A screened interlayer exciton in a magnetic field

For layers 3 apart with screening length r₀ = 3, the attraction is modelled as v = ∫₀^∞ e^(−t) dt/√(r² + 9 + 9t²). In excitonic units the relative motion in the continuum plane has H = −½∇² + V, with V = −v + 0.00125r² for equal masses and zero pseudomomentum in a field B = 0.1. Enclose E, the second level with angular momentum m = 0.

Bounds are rounded outwards (lower ones down, upper ones up), and coefficients so as to lower each tangent and raise the parabola. Gaps and percentages come from the printed numbers.

Near 0, v ≈ 0.2515, and far out v ≈ 1/r − 13.5/r³. Since V ≥ −1/r, the Coulomb level with one node, n = 3/2, gives E ≥ −1²/(2·1.5²) = −2/9. V is convex in 1/r, so it lies above its tangent at r = 4.1, −0.0168 − 0.5358/r. Hence E ≥ −0.0168 − 0.5358²/(2·1.5²) ≥ −0.0806. V is concave in r², so it lies below the parabola −0.1683 + 0.002244r² that touches at r = 6.7. Its frequency is ω = √0.004488, so E ≤ −0.1683 + 3ω ≤ 0.0327.

Some values, each from the unrounded v:
r | r·v | V | tangent | parabola
0.2 | 0.0502 | −0.251 | −2.70 | −0.168
0.6 | 0.149 | −0.248 | −0.910 | −0.167
2 | 0.440 | −0.215 | −0.285 | −0.159
3 | 0.583 | −0.183 | −0.195 | −0.148
5 | 0.752 | −0.119 | −0.124 | −0.112
6 | 0.802 | −0.0887 | −0.106 | −0.0875
9 | 0.888 | 0.00263 | −0.0763 | 0.0135
20 | 0.970 | 0.451 | −0.0436 | 0.729
30 | 0.986 | 1.09 | −0.0347 | 1.85

Temple's E ≥ ⟨H⟩ − variance/(ρ − ⟨H⟩) needs a floor ρ under all but two levels of m = 0. The tangent at r = 6, with n = 5/2, gives 0.0925 − 1.088²/(2·2.5²) ≥ −0.0022, which is below E. Counting nodes in a staircase below V gives ρ = 0.129.

Lehmann's and Ritz's bounds from (1 + αr)exp(−αr), with a geometric sequence of α chosen afresh in each row. The moments (uncertified) are Ritz's, and the variance is that of the mixture with the highest Temple bound. Gaps are relative to the last ⟨v⟩.
functions | first α | ratio | ⟨r⟩ | ⟨v⟩ | variance | lower | upper | gap/⟨v⟩ | seconds, given the α
2 | 0.39 | 1.2 | 7.37 | 0.130 | 0.0050 | −0.021 | 0.032 | 0.38 | 0.07
3 | 0.54 | 1.2 | 6.30 | 0.141 | 0.0012 | 0.0060 | 0.0155 | 0.067 | 0.02
4 | 0.6 | 1.2 | 6.30 | 0.140 | 3.3e-4 | 0.0110 | 0.0138 | 0.020 | 0.03
6 | 0.5 | 1.2 | 6.19 | 0.141 | 4.4e-5 | 0.01247 | 0.01279 | 0.0023 | 0.03
9 | 0.4 | 1.2 | 6.19 | 0.141 | 2.6e-5 | 0.012690 | 0.012736 | 3.3e-4 | 0.05
13 | 0.3 | 1.2 | 6.19 | 0.141 | 1.3e-7 | 0.0127246 | 0.0127258 | 8.5e-6 | 0.06
18 | 0.4 | 1.2 | 6.19 | 0.141 | 2.9e-8 | 0.01272540 | 0.01272565 | 1.8e-6 | 0.09

So 0.01272540 ≤ E ≤ 0.01272565. Half of the variance comes from r < 7.8 with two functions, and from r < 13 with 18. Relative to ⟨v⟩, the earlier lower bounds fall short of the best upper one by 167% (Coulomb) and 66% (tangent).

Varying B:
B | tangent | parabola | lower | upper
0.035 | −0.1019 | −0.0306 | −0.05270 | −0.05268
0.07 | −0.0923 | 0.0008 | −0.02048 | −0.02047
0.1 | −0.0806 | 0.0327 | 0.01272 | 0.01273
0.14 | −0.0623 | 0.0795 | 0.06108 | 0.06110
0.28 | 0.0188 | 0.2603 | 0.24669 | 0.24671